The one-dimensional soft-Coulomb model of Be

Four electrons on a continuous line repel by w(r) = 1/√(r² + 1), in atomic units. A nucleus of charge 4 attracts each with v(x) = −4/√(x² + 1). E is the lowest singlet, and E′ the lowest triplet.

Bounds, including those on v and orbital energies, are rounded outwards (lower ones down, upper ones up). Gaps come from the printed numbers.

Cutting the line at ±24 with Neumann conditions can only lower E, and v ≥ −0.167 outside. With one, two, three or four electrons out there, their repulsion dropped and the rest bounded as below, the energy is at least −6.459 − 0.167 = −6.626, −5.616 − 2 × 0.167 = −5.950, −3.210 − 3 × 0.167 = −3.711 or −4 × 0.167 = −0.668. So a lower bound for |x| < 24 holds on the whole line, up to −6.626.

At the nucleus, v(0) = −4. Inside the cuts, orbitals 1 to 6 have energies of at least −3.210, −2.001, −1.335, −0.940, −0.694, −0.531. Dropping w gives E ≥ −2 × 3.210 − 2 × 2.001 = −10.422.

A preliminary trial state gives E ≤ −6.77. Bazley's inequality w ≥ P[P(w + c)⁻¹P]⁻¹P − c holds for any projection P and shift c > 0. If P keeps the orbital products with energy under the cutoff −6.77 + 6c, all others stay at or above −6.77, and a finite matrix gives the bound. Projected singly, the pairs in the orbitals (1,1,2,2), even or odd under exchange, would trade means for harmonic means:
pair | number | ⟨w⟩ | 1/⟨1/(w + 0.15)⟩ − 0.15
(1,1) even | 1 | 0.815 | 0.780
(1,2) odd | 3 | 0.660 − 0.089 ≈ 0.571 | 0.533
(1,2) even | 1 | 0.660 + 0.089 ≈ 0.749 | 0.696
(2,2) even | 1 | 0.622 | 0.536
First order is about −10.422 + 0.815 + 3 × 0.571 + 0.749 + 0.622 ≈ −6.523. The cutoff −5.87 keeps 493 singlets and gives −6.797. The best trial state's main configurations in the first eight orbitals have these uncertified weights.
orbitals | energy | in that matrix's lowest state | in the best trial state
(1,1,2,2) | −2 × 3.210 − 2 × 2.001 = −10.422 | 0.6580 | 0.6538
(1,1,2,4) | −2 × 3.210 − 2.001 − 0.940 = −9.361 | 0.2727 | 0.2748
(1,1,3,3) | −2 × 3.210 − 2 × 1.335 = −9.090 | 0.0350 | 0.0352
(1,2,2,3) | −3.210 − 2 × 2.001 − 1.335 = −8.547 | 0.0151 | 0.0159
(1,1,4,4) | −2 × 3.210 − 2 × 0.940 = −8.300 | 0.0102 | 0.0107
(1,1,3,5) | −2 × 3.210 − 1.335 − 0.694 = −8.449 | 0.0028 | 0.0029
(1,1,2,6) | −2 × 3.210 − 2.001 − 0.531 = −8.952 | 0.0025 | 0.0023
all others | – | 0.0037 | 0.0044

Rayleigh–Ritz with walls at ±24 gives upper bounds, and gaps are relative to w's effect, 3.64.
c | cutoff | Neumann states | lower | upper | gap | time
0.15 | −5.87 | 493 | −6.797 | −6.783 | 0.38% | 0.41 s
0.3 | −4.97 | 1185 | −6.7908 | −6.7843 | 0.18% | 1.3 s
So −6.7908 ≤ E ≤ −6.7843. Removing electrons in turn (the least spin is lowest, by Lieb–Mattis) leaves Be⁺ in [−6.4564, −6.4537], costing 0.3279 to 0.3371, then Be²⁺ in [−5.61507, −5.61498], costing 0.83863 to 0.84142, then Be³⁺ in [−3.20915, −3.20914], costing 2.40583 to 2.40593.

The same method encloses the other state.
state | bound without w (inside the cuts) | main orbitals and weight | lower | upper | minus E
lowest triplet | −9.756 | (1,1,2,3), 49% | −6.649 | −6.638 | [0.1353, 0.1528]

Heavier nuclei give:
nuclear charge | E | E′ − E
5 | [−9.6817, −9.6735] | [0.3275, 0.3487]
6 | [−12.7162, −12.7115] | [0.5189, 0.5331]
8 | [−19.0567, −19.0534] | [0.8690, 0.8756]